Local-energy lower bounds in the triplet M = 0⁻ sector of charges −1, −1, +5 with masses 1, 1, 1 in a plane

Particles 1, 2 and 3 have charges −1, −1, +5 and masses 1, 1, 1, and move in a continuous plane, with 1/r potentials. The first two are identical, with spin ½. With ħ = 1,
H = p₁²/2 + p₂²/2 + p₃²/2 − 5/r₁ − 5/r₂ + 1/r₁₂,
where r₁ and r₂ are measured from particle 3 and p₃ = −p₁ − p₂.
The triplet M = 0⁻ sector has angular momentum 0, odd parity under reflection and antisymmetry in the positions of 1 and 2. It has no s orbitals, so its continuum starts at E∞ = −25/9, the 2p energy of the pair (1, 3), whose reduced mass is 0.5. Bound the bottom E₁ of its spectrum from below without knowing any higher level, with gaps relative to the binding energy B = E∞ − E₁.

Bounds and the final range are rounded outwards (lower ends down, upper ends up). Gaps come from the printed numbers.

Barta's inequality. Every function of the sector is A times a function of r₁, r₂, r₁₂, with A = x₁y₂ − y₁x₂. Take φ = N exp(−S) with N = A, which needn't be normalizable. Writing ψ = φf gives ⟨H⟩ = ∫ |φ|² Σᵢ|∇ᵢf|²/(2mᵢ) + ⟨Hφ/φ⟩, so E₁ is at least the infimum of the local energy Hφ/φ = V + Σᵢ(ΔᵢS − |∇ᵢS|² + 2∇ᵢS·∇ᵢN/N)/(2mᵢ), as the kinetic energy annihilates N. The poles of the potential V cancel if S's slope in each distance is exactly that pair's reduced mass times its attraction, divided by ½ (in a plane) plus the order of N's zero where that pair meets, here 0.5 × 5/1.5 and −0.5 × 1/1.5. That gives S₀ = (5/3)r₁ + (5/3)r₂ − (1/3)r₁₂ and, with θᵢ the angle at particle i,
Hφ/φ = −17/3 + (5/9) cos θ₁ + (5/9) cos θ₂ − (25/9) cos θ₃.
This is least on a straight line, since a stationary triangle would need all three cosines' coefficients to share a strict sign. With particle 1, 2 or 3 in the middle it is −76/9, −76/9 or −16/9, so E₁ ≥ −76/9. Dropping the repulsion and p₃² gives −100/9, which is worse. From above, 154 Hylleraas terms give E₁ ≤ −5.07008, which sets the scale B ≈ 2.292.

Cubic corrections. Take S = S₀ + P/(ℓ² + r₁² + r₂²) with ℓ = 2, where the cubic P leaves those slopes unchanged wherever two particles meet. Hφ/φ is concave in P, so the best P solves a convex problem. Its terms were dropped one at a time, always the one least missed on a sample of triangles. The table admits them in the reverse order, and gives the best bound so far:
term added | E₁ ≥ | gap/B
r₁₂² | −76/9 | 1.5
(r₁³ + r₂³) | −6.7 | 0.71
(r₁ + r₂)(r₁r₂ − r₁₂²) | −6.49 | 0.62
[r₁r₂(r₁ + r₂ − r₁₂) + r₁₂(r₁² + r₂²)/2] | −6.42 | 0.59
r₁₂³ | −5.877 | 0.35
(r₁² + r₂²) | −5.77 | 0.31
With all the terms, ℓ = 0.4 gives −6.23, ℓ = 0.9 gives −5.963, ℓ = 4 gives −6.041 and ℓ = 10 gives −6.89.

Certificates. Clearing denominators turns Hφ/φ − E into a polynomial of degree 11, and its Bernstein coefficients are checked to be nonnegative on boxes of size and shape that cover all triangles, however large. With P's coefficients rounded, which can cost a little,
P = 1.5r₁₂² − 0.63(r₁³ + r₂³) proves E₁ ≥ −6.72;
P = 1.5r₁₂² − 0.45(r₁³ + r₂³) − 0.063(r₁ + r₂)(r₁r₂ − r₁₂²) proves E₁ ≥ −6.57;
P = 0.41(r₁² + r₂²) + 1.4r₁₂² − 0.73(r₁³ + r₂³) − 0.3r₁₂³ − 0.46(r₁ + r₂)(r₁r₂ − r₁₂²) + 0.6[r₁r₂(r₁ + r₂ − r₁₂) + r₁₂(r₁² + r₂²)/2] proves E₁ ≥ −5.797. On a few triangles, the local energy of S₀ compares as follows with that for the last P, whose three parts use the unrounded slopes:
r₁, r₂, r₁₂ | Hφ/φ for S₀ | S's three slopes | V | terms linear in S | quadratic term | Hφ/φ
0.7, 1.4, 1.4 | −5.74 | 1.62, 1.26, 0.443 | −10.00 | 10.14 | −5.58 | −5.44
0.7, 1.4, 2.1 | −1.78 | 1.62, 1.21, 0.615 | −10.24 | 9.57 | −4.24 | −4.91
0.7, 3.5, 2.8 | −8.44 | 1.71, 0.746, 0.500 | −8.21 | 8.56 | −4.52 | −4.17
0.7, 3.5, 4.2 | −1.78 | 1.74, 0.649, 0.531 | −8.33 | 8.28 | −3.86 | −3.91
1.4, 7, 7 | −5.34 | 1.77, 0.707, 0.376 | −4.14 | 4.24 | −4.21 | −4.11
4.2, 5.6, 7 | −4.89 | 1.34, 0.922, 0.406 | −1.94 | 1.35 | −3.44 | −4.03

What holds the cubic bound down at ℓ = 2. The dual optimum (uncertified) is a distribution over the triangles where Hφ/φ is least, here with r₁ ≤ r₂. Each row merges nearby triangles and shows the heaviest:
weight | r₁, r₂, r₁₂
55% | 1.25, 1.26, 1.98
24% | 0.654, 0.654, ≈ 0 (flat)
8% | infinitely large, as ≈ 0 : 1.00 : 1.00 (flat)
7% | ≈ 0, 1.10, 1.10 (flat)
6% | infinitely large, as 1.00 : 1.00 : ≈ 0 (flat)
< 1% | all others

Higher degrees. Take S = S₀ + P/(ℓ² + r₁² + r₂²)ⁿ, with P of degree 2n + 1 and ℓ from a coarse scan:
n | coefficients | ℓ | E₁ ≥ | gap/B | seconds
1 | 6 | 2 | −5.77 | 0.31 | 0.6
2 | 23 | 2 | −5.1598 | 0.039 | 2
3 | 55 | 1 | −5.0842 | 0.0062 | 10
4 | 106 | 1 | −5.07229 | 9.6e-4 | 60
So −5.07229 ≤ E₁ ≤ −5.07008. The binding energy lies between 2.29230 and 2.29452.